Replacing the long-range repulsion in a 12-dot piece of the triangular lattice by a short-range lower bound

The dots, with one orbital each, lie on a triangular grid:

   1   2
 3       4   5
   6   7       8
     9  10  11
  12

The 15 nearest-neighbour bonds are 1–2, 4–5, 6–7, 9–10–11, 1–3, 2–4, 3–6, 4–7, 5–8, 6–9, 7–9, 7–10, 8–11 and 9–12. The Hamiltonian is H = −t Σ hᵢⱼ + U Σ nᵢ↑nᵢ↓ + Σ Vᵢⱼnᵢnⱼ, where hᵢⱼ = Σσ (c†ᵢσ cⱼσ + h.c.) hops along a bond. Here t = 1 and U = 8, so energies are in units of t. The last sum has each pair of dots once. At r spacings apart, Vᵢⱼ is 1.6/r rounded to 0.01.

E₀ is the lowest energy of this finite extended Hubbard model with three electrons. How much of the repulsion can a short-range model keep, while staying below it as an operator?

Bounds are rounded outwards (lower ones down, upper ones up), and the uniform repulsion W is rounded down. Errors come from the printed numbers.

Up to one-body terms the repulsion is ½Σᵢⱼ Vᵢⱼnᵢnⱼ, with Vᵢᵢ = U. Some of its rows are:
dot 1: 8.00, 1.60, 1.60, 0.92, 0.60, 0.92, 0.80, 0.46, 0.60, 0.53, 0.44, 0.46
dot 2: 1.60, 8.00, 0.92, 1.60, 0.92, 0.80, 0.92, 0.60, 0.60, 0.60, 0.53, 0.44
dot 3: 1.60, 0.92, 8.00, 0.80, 0.53, 1.60, 0.92, 0.44, 0.80, 0.60, 0.46, 0.60
dot 4: 0.92, 1.60, 0.80, 8.00, 1.60, 0.92, 1.60, 0.92, 0.80, 0.92, 0.80, 0.53
dot 6: 0.92, 0.80, 1.60, 0.92, 0.60, 8.00, 1.60, 0.53, 1.60, 0.92, 0.60, 0.92
dot 7: 0.80, 0.92, 0.92, 1.60, 0.92, 1.60, 8.00, 0.80, 1.60, 1.60, 0.92, 0.80

Put xᵢ = nᵢ − ρᵢ, with ρ = (0.35, 0.21, 0.26, 0.15, 0.21, 0.24, 0.3, 0.35, 0.35, 0.24, 0.26, 0.08) rounded from the symmetry-averaged density of H's numerical ground state and adjusted so that Σxᵢ = 0; all eigenvalues below are on such neutral vectors. If V − W is positive semidefinite on them, dropping ½x·(V − W)x can only lower the energy. This is Onsager's argument, and it leaves the repulsion W and a one-body potential. The simpler model's ground state, tried in the full H, also gives an upper bound. A uniform on-site W can be as large as V's least eigenvalue, 5.723, whose charge pattern is (0.22, −0.25, −0.25, 0.43, −0.25, 0.36, −0.44, 0.22, −0.16, 0.36, −0.25, 0.03). With W = 5.72, the dropped term's mean in H's numerical ground state is spread over V's eigenvectors as follows.

eigenvalue v | ⟨x²⟩ along it | ½(v − 5.72)⟨x²⟩
5.723 | 0.2447 | 0.0004
5.882 | 0.2536 | 0.021
5.971 | 0.2796 | 0.035
6.176 | 0.2580 | 0.059
6.360 | 0.2421 | 0.077
6.429 | 0.2467 | 0.087
7.289 | 0.2120 | 0.166
7.453 | 0.1375 | 0.119
7.768 | 0.1592 | 0.163
9.370 | 0.1044 | 0.191
9.551 | 0.0801 | 0.153

A small semidefinite program then chooses, for each of three ranges, a W that is positive semidefinite on neutral vectors and makes that mean nearly least, and V − W ⪰ 0 is checked exactly after rounding. The table has one entry of each symmetry class where some W isn't 0.

dot or pair | V | W on-site | W up to one bond | W up to two bonds
1 | 8.00 | 5.61 | 7.10 | 7.06
2 | 8.00 | 6.38 | 6.85 | 7.04
3 | 8.00 | 6.13 | 6.81 | 6.94
4 | 8.00 | 4.71 | 6.57 | 7.01
6 | 8.00 | 5.29 | 6.72 | 7.11
7 | 8.00 | 6.13 | 6.87 | 7.02
9 | 8.00 | 5.98 | 6.97 | 7.31
12 | 8.00 | 5.95 | 7.16 | 7.45
1–2 | 1.60 | 0 | 0.78 | 0.69
1–3 | 1.60 | 0 | 0.70 | 0.65
2–4 | 1.60 | 0 | 0.58 | 0.69
3–6 | 1.60 | 0 | 0.59 | 0.67
4–7 | 1.60 | 0 | 0.56 | 0.69
6–7 | 1.60 | 0 | 0.58 | 0.73
6–9 | 1.60 | 0 | 0.63 | 0.88
7–9 | 1.60 | 0 | 0.60 | 0.79
9–12 | 1.60 | 0 | 0.83 | 1.01
1–4 | 0.92 | 0 | 0 | 0.09
1–6 | 0.92 | 0 | 0 | 0.08
2–3 | 0.92 | 0 | 0 | 0.02
2–5 | 0.92 | 0 | 0 | 0.20
2–7 | 0.92 | 0 | 0 | 0.10
3–7 | 0.92 | 0 | 0 | 0.06
3–9 | 0.80 | 0 | 0 | 0.10
4–6 | 0.92 | 0 | 0 | 0.13
4–9 | 0.80 | 0 | 0 | 0.11
6–10 | 0.92 | 0 | 0 | 0.25
6–12 | 0.92 | 0 | 0 | 0.29
7–12 | 0.80 | 0 | 0 | 0.10

Each interacting model's energy is certified by Cholesky factorization in every spin sector, in about 0.07 s. The best determinant found gives −4.126, which is 0.237 above the last row's upper bound. Errors are measured from that bound, as shares of this correlation energy.

W | largest eigenvalue of V − W | dropped term's mean in H's state | Σ⟨nᵢ↑nᵢ↓⟩ in the simpler model | E₀ ≥ | E₀ ≤ | lower bound's error
none (Hartree) | 9.55 | 7.415 | 0.24 | −13.011 | −2.225 | 3649%
uniform on-site | 3.83 | 1.071 | 0.03 | −5.514 | −4.270 | 486%
on-site | 3.73 | 0.978 | 0.05 | −5.455 | −4.094 | 461%
up to one bond | 1.55 | 0.252 | 0.02 | −4.625 | −4.353 | 111%
up to two bonds | 1.47 | 0.107 | 0.02 | −4.476 | −4.358 | 48%
all of V | 0.00 | 0.000 | 0.02 | −4.364 | −4.363 | –

Cutting V off in the fluctuations x, while keeping the one-body potential, isn't safe. Taking U alone or U and the bonds' Vᵢⱼ as W leaves least eigenvalues of −2.28 and −2.32 in V − W, and gives energies of about −2.946 and −4.062, both above E₀.